CO₃²⁹⁺ as two crossed pairs: a lower bound from the local energy of a combination of Slater functions

An electron moves around these fixed nuclei, with positions (x, y, z) in bohr:
  1: charge 6 at (0.082, 0, 0.098)
  2: charge 8 at (0.012, 0.07, −0.07)
  3: charge 8 at (0.012, −0.07, −0.07)
  4: charge 8 at (−0.058, 0, 0.098)
E is the ground-state energy. In atomic units, without the constant repulsion between the nuclei, H = −∇²/2 + V, where V is the sum over the nuclei of −(charge)/(distance from the nucleus). Write Δ for ∇².
A variational calculation with many Gaussians gives E ≈ −174.9 (computed). The task is to prove a lower bound without a basis set.

Terms that are alike share a coefficient, and are written as sums:
  Σ is over all the nuclei
  Σ_K is over the pair (1, 4), 0.14 apart
  Σ_L is over the pair (2, 3), 0.14 apart
  Σ_M is over the pairs (1, 2) and (1, 3), 0.19 apart
  Σ_N is over the pairs (2, 4) and (3, 4), 0.19 apart
  Σ_U is over the triples (1, 2, 4) and (1, 3, 4)
Inside a sum, a, b and d are the electron's distances from the first, second and third nucleus. So |∇a| = 1 and Δa = 2/a, and c = ∇a·∇b is the cosine of the angle between the directions to the two nuclei. Also r² = x² + y² + z².

For a positive function P, which may have cusps but no kink across a surface, the local energy of φ = P is
  W = Hφ/φ = V − ΔP/(2P).
For any state ψ, integration by parts gives ⟨ψ|H − W|ψ⟩ = ∫|∇ψ − ψ∇φ/φ|²/2 ≥ 0, so E ≥ inf W (Barta's inequality). If P is a linear combination of fixed functions, W ≥ a given bound is one linear constraint on the coefficients for each point, so the best bound comes from linear programs, and needs no integrals. Only a few constraints are active. Adding a multiple of f to P changes W at the rate ((V − W)f − Δf/2)/P. The sum of these rates, weighted by the active constraints' Lagrange multipliers, is the rate at which the best bound starts to change, so it gives the coefficient's sign. The exception is an f that outgrows P far away, as a negative coefficient would then make P negative. Limits are for ε → 0⁺. Where W diverges, the constraint is that its leading coefficient is not negative, and the rates are those of that coefficient. The rates use the printed coefficients. Multipliers and optimized values are only computed. The multipliers add up to 1, apart from those where W diverges, and negligible ones are left out. “Proved” means that P > 0 and W ≥ the bound were verified for all configurations by interval arithmetic on boxes, with 1/r as a coordinate far away, and with each pole bounded through its coefficient. Proved bounds are rounded down, and the gaps and their percentages come from the bounds and E as printed.

Far away, W tends to −k²/2 if P falls off as exp(−kr), so the bound can only approach E if k ≤ √(−2E) ≈ 18.7. Start with equal orbitals on all the nuclei, P = Σ(exp(−16a)). At a nucleus, W has a pole with coefficient 16/P minus the charge. For one nucleus of each kind:
  nucleus 1: P ≈ 1.195, coefficient 7.389
  nucleus 2: P ≈ 1.195, coefficient 5.389
  nucleus 4: P ≈ 1.195, coefficient 5.389
No pole is negative, and E ≥ −257 is proved, which leaves a gap of 82 to the computed E. W is lowest at (0, 0, 0.01), 0.11 from nuclei 2, 3 and 4, which is constraint (1).

Each new term comes from a scan of simple ones, with exponents and constants sized from the variational calculation. Every candidate in turn is added, with all the coefficients roughly optimized, and is set aside if that fails or makes them very large. One of the rest is picked by how close its bound comes to the computed E, with a penalty for a long formula. The other candidates shown are sampled afterwards, favouring those that gain, but leaving out any that beat it or nearly tie. Pairs of the candidates shown are tried too, though some may be skipped. A pair is kept only if it looks clearly better than those tried that include the term picked and have no tiny coefficient. The search also tries dropping a term that it added earlier. These tries are reported only when they are adopted.

Round 1. About 140 candidates are tried for a term βf, including these:
  f = exp(−30√(0.05 + r²)), Δf = (900r²/(0.05 + r²) + 30r²/((0.05 + r²)√(0.05 + r²)) − 90/√(0.05 + r²)) exp(−30√(0.05 + r²)).
  f = Σ_M(ab exp(−15a − 15b)), Δf = Σ_M((2a/b + 2b/a − 30a(2 + c) − 30b(2 + c) + 2c + 450ab(1 + c)) exp(−15a − 15b)).
  f = Σ_K((a + b) exp(−8a − 8b)), Δf = Σ_K((2/a + 2/b − 64 − 16a/b − 16b/a + 128a + 128b − 32c + 128ac + 128bc) exp(−8a − 8b)). It outgrows P far away, so β ≥ 0.
  f = Σ_L((a + b) exp(−8a − 8b)), Δf = Σ_L((2/a + 2/b − 64 − 16a/b − 16b/a + 128a + 128b − 32c + 128ac + 128bc) exp(−8a − 8b)). It outgrows P far away, so β ≥ 0.
  f = Σ_N(exp(−16a − 8b)), Δf = Σ_N((−32/a − 16/b + 320 + 256c) exp(−16a − 8b)).
With all the coefficients optimized again:
  f | rate at (1) | best β | bound
  exp(−30√(0.05 + r²)) | 0.32 | 640 | −202
  Σ_M(ab exp(−15a − 15b)) | 0.18 | 410 | −217
  Σ_K((a + b) exp(−8a − 8b)) | 2.9 | 9.6 | −247
  Σ_L((a + b) exp(−8a − 8b)) | 3.1 | 5.3 | −244
  Σ_N(exp(−16a − 8b)) | 30 | 3.1 | −232
Keep exp(−30√(0.05 + r²)), so that P = Σ(exp(−16a)) + β exp(−30√(0.05 + r²)).
With β = 600, E ≥ −203 is proved, which leaves a gap of 28.

Round 2. About 140 candidates are tried for a term γf, including these:
  f = Σ_N((a − b) exp(−16a)), Δf = Σ_N((2/a − 2/b − 64 + 32b/a + 256a − 256b + 32c) exp(−16a)).
  f = Σ_K((b² − a²) exp(−30b)), Δf = Σ_K((60a²/b − 180b − 900a² + 120ac + 900b²) exp(−30b)).
  f = z² exp(−16√(0.01 + r²))/(0.01 + r²), Δf = (2/(0.01 + r²) − 112z²/((0.01 + r²)√(0.01 + r²)) − 14z²/(0.01 + r²)² + 256r²z²/(0.01 + r²)² + 80r²z²/((0.01 + r²)²√(0.01 + r²)) + 8r²z²/(0.01 + r²)³) exp(−16√(0.01 + r²)).
  f = Σ_L(exp(−16b)/(0.3 + a) + exp(−16a)/(0.3 + b)), Δf = Σ_L((−32/(a(0.3 + b)) + 256/(0.3 + b) − 2/(b(0.3 + b)²) + 32c/(0.3 + b)² + 2/(0.3 + b)³) exp(−16a) + (−32/(b(0.3 + a)) + 256/(0.3 + a) − 2/(a(0.3 + a)²) + 32c/(0.3 + a)² + 2/(0.3 + a)³) exp(−16b)).
  f = Σ_L(exp(−16b)/(0.1 + a) + exp(−16a)/(0.1 + b)), Δf = Σ_L((−32/(a(0.1 + b)) + 256/(0.1 + b) − 2/(b(0.1 + b)²) + 32c/(0.1 + b)² + 2/(0.1 + b)³) exp(−16a) + (−32/(b(0.1 + a)) + 256/(0.1 + a) − 2/(a(0.1 + a)²) + 32c/(0.1 + a)² + 2/(0.1 + a)³) exp(−16b)).
With all the coefficients optimized again:
  f | best γ | bound
  Σ_N((a − b) exp(−16a)) | 1.1 | −201.5
  Σ_K((b² − a²) exp(−30b)) | 8.4 | −200.2
  z² exp(−16√(0.01 + r²))/(0.01 + r²) | 0.64 | −196.0
  Σ_L(exp(−16b)/(0.3 + a) + exp(−16a)/(0.3 + b)) | −0.022 | −201.9
  Σ_L(exp(−16b)/(0.1 + a) + exp(−16a)/(0.1 + b)) | −0.0065 | −202.1
Keep z² exp(−16√(0.01 + r²))/(0.01 + r²), so that P = Σ(exp(−16a)) + β exp(−30√(0.05 + r²)) + γz² exp(−16√(0.01 + r²))/(0.01 + r²).
With γ = 0.6 and β = 420, E ≥ −197 is proved, which leaves a gap of 22.

Round 3. About 140 candidates are tried for a term δf, including these:
  f = Σ_M((b − a) exp(−16b)), Δf = Σ_M((−2/a + 2/b − 64 + 32a/b − 256a + 256b + 32c) exp(−16b)).
  f = Σ_K((b − a) exp(−16b)), Δf = Σ_K((−2/a + 2/b − 64 + 32a/b − 256a + 256b + 32c) exp(−16b)).
  f = Σ_U(abd exp(−5.4a − 5.4b − 5.4d)).
  f = exp(−16√(0.01 + r²)), Δf = (256r²/(0.01 + r²) + 16r²/((0.01 + r²)√(0.01 + r²)) − 48/√(0.01 + r²)) exp(−16√(0.01 + r²)).
With all the coefficients optimized again:
  f | best δ | bound
  Σ_M((b − a) exp(−16b)) | 1.7 | −193.0
  Σ_K((b − a) exp(−16b)) | no gain (meaning under about 1% of what is left to gain)
  Σ_U(abd exp(−5.4a − 5.4b − 5.4d)) | 24 | −192.5
  exp(−16√(0.01 + r²)) | 1.3 | −192.1
Keep exp(−16√(0.01 + r²)), so that P = Σ(exp(−16a)) + β exp(−30√(0.05 + r²)) + γz² exp(−16√(0.01 + r²))/(0.01 + r²) + δ exp(−16√(0.01 + r²)).
With δ = 1.3, γ = 1.3 and β = 400, E ≥ −192.2 is proved, which leaves a gap of 17.
At the optimum, the active constraints are:
  (1) (0.022, 0.049, −0.034), 0.043 from nucleus 2: multiplier 0.6
  (2) (0, 0, 0.11), 0.059 from nucleus 4: multiplier 0.2
  (3) (0.19, 0, −0.04), 0.18 from nucleus 1: multiplier 0.2

Round 4. So far k = 16. Try other values in P = Σ(exp(−ka)) + β exp(−30√(0.05 + r²)) + γz² exp(−k√(0.01 + r²))/(0.01 + r²) + δ exp(−k√(0.01 + r²)), optimizing the coefficients for each:
  k = 13: −201.8
  k = 14: −198.6
  k = 16: −192.1
  k = 17: −193.8
  k = 18: −198.7
So k stays at 16.

Round 5. About 140 candidates are tried for a term ηf, including these:
  f = Σ_N((a² − b²) exp(−40a)), Δf = Σ_N((−240a + 80b²/a + 1600a² − 1600b² + 160bc) exp(−40a)).
  f = Σ_N((a² − b²) exp(−30a)), Δf = Σ_N((−180a + 60b²/a + 900a² − 900b² + 120bc) exp(−30a)).
  f = Σ_M(exp(−8a − 8b)), Δf = Σ_M((−16/a − 16/b + 128 + 128c) exp(−8a − 8b)).
  f = Σ_M((a − b) exp(−16a)), Δf = Σ_M((2/a − 2/b − 64 + 32b/a + 256a − 256b + 32c) exp(−16a)).
With all the coefficients optimized again:
  f | rates at (1), (2), (3) | weighted sum | best η | bound
  Σ_N((a² − b²) exp(−40a)) | 1.8, −0.0065, 0.076 | 1.1 | 2.2 | −190.6
  Σ_N((a² − b²) exp(−30a)) | 1.6, −0.011, 0.23 | 1.0 | 2.7 | −190.5
  Σ_M(exp(−8a − 8b)) | 6.0, −7.0, 17 | 5.6 | 0.31 | −191.3
  Σ_M((a − b) exp(−16a)) | 2.6, 4.4, 3.8 | 3.2 | 1.1 | −189.5
Keep Σ_M((a − b) exp(−16a)), so that P = Σ(exp(−16a)) + β exp(−30√(0.05 + r²)) + γz² exp(−16√(0.01 + r²))/(0.01 + r²) + δ exp(−16√(0.01 + r²)) + η Σ_M((a − b) exp(−16a)).
With η = 1, δ = 1, γ = 1.2 and β = 370, E ≥ −189.8 is proved, which leaves a gap of 15.
At the optimum, the active constraints are:
  (1) (0.019, 0.047, −0.034), 0.043 from nucleus 2: multiplier 0.68
  (2) (0.025, 0, 0.131), 0.066 from nucleus 1: multiplier 0.24
  (3) (−0.22, 0.01, −0.04), 0.21 from nucleus 4: multiplier 0.08

Round 6. About 140 candidates are tried for a term ζf, including these:
  f = Σ_L(exp(−16b)/(0.1 + a) + exp(−16a)/(0.1 + b)).
  f = Σ_L(ab exp(−8a − 8b)), Δf = Σ_L((2a/b + 2b/a − 16a(2 + c) − 16b(2 + c) + 2c + 128ab(1 + c)) exp(−8a − 8b)). It outgrows P far away, so ζ ≥ 0.
  f = Σ_M(exp(−16a − 8b)), Δf = Σ_M((−32/a − 16/b + 320 + 256c) exp(−16a − 8b)).
  f = Σ_L(exp(−16b)/(0.3 + a) + exp(−16a)/(0.3 + b)).
  f = Σ_M((b − a) exp(−16b)).
  f = Σ_M((b² − a²) exp(−30b)), Δf = Σ_M((60a²/b − 180b − 900a² + 120ac + 900b²) exp(−30b)).
With all the coefficients optimized again:
  f | rates at (1), (2), (3) | weighted sum | best ζ | bound
  Σ_L(exp(−16b)/(0.1 + a) + exp(−16a)/(0.1 + b)) | 210, −40, −27 | 130 | 0.026 | −188.6
  Σ_L(ab exp(−8a − 8b)) | −0.33, −0.060, 0.84 | −0.17 | no gain
  Σ_M(exp(−16a − 8b)) | 1.1, 0.037, −1.3 | 0.65 | no gain
  Σ_L(exp(−16b)/(0.3 + a) + exp(−16a)/(0.3 + b)) | 79, −22, −8.3 | 48 | 0.073 | −188.3
  Σ_M((b − a) exp(−16b)) | 3.6, 0.17, 0.43 | 2.5 | 0.94 | −187.6
  Σ_M((b² − a²) exp(−30b)) | 2.1, −0.018, 0.12 | 1.4 | 3.3 | −186.7
Keep Σ_M((b² − a²) exp(−30b)), so that P = Σ(exp(−16a)) + β exp(−30√(0.05 + r²)) + γz² exp(−16√(0.01 + r²))/(0.01 + r²) + δ exp(−16√(0.01 + r²)) + η Σ_M((a − b) exp(−16a)) + ζ Σ_M((b² − a²) exp(−30b)).
With ζ = 3, η = 1, δ = 1.7, γ = 1.7 and β = 290, E ≥ −186.9 is proved, which leaves a gap of 12.

So far, P = Σ(exp(−16a)) + 290 exp(−30√(0.05 + r²)) + 1.7z² exp(−16√(0.01 + r²))/(0.01 + r²) + 1.7 exp(−16√(0.01 + r²)) + Σ_M((a − b) exp(−16a)) + 3 Σ_M((b² − a²) exp(−30b))
gives E ≥ −186.9. The gap is 6.9% of the binding energy, −E.

The search went further. Those steps are left out, as each gained little or was not proved, but they did lead to a better bound. The best one proved is E ≥ −185.5, which leaves a gap of 11, and comes from
  P = Σ(exp(−16a)) + 210 exp(−30√(0.05 + r²)) + 1.25z² exp(−16√(0.01 + r²))/(0.01 + r²) + 1.7 exp(−16√(0.01 + r²)) + 1.2 Σ_M((a − b) exp(−16a)) + 3 Σ_M((b² − a²) exp(−30b)) + Σ_K((b − a) exp(−16b)).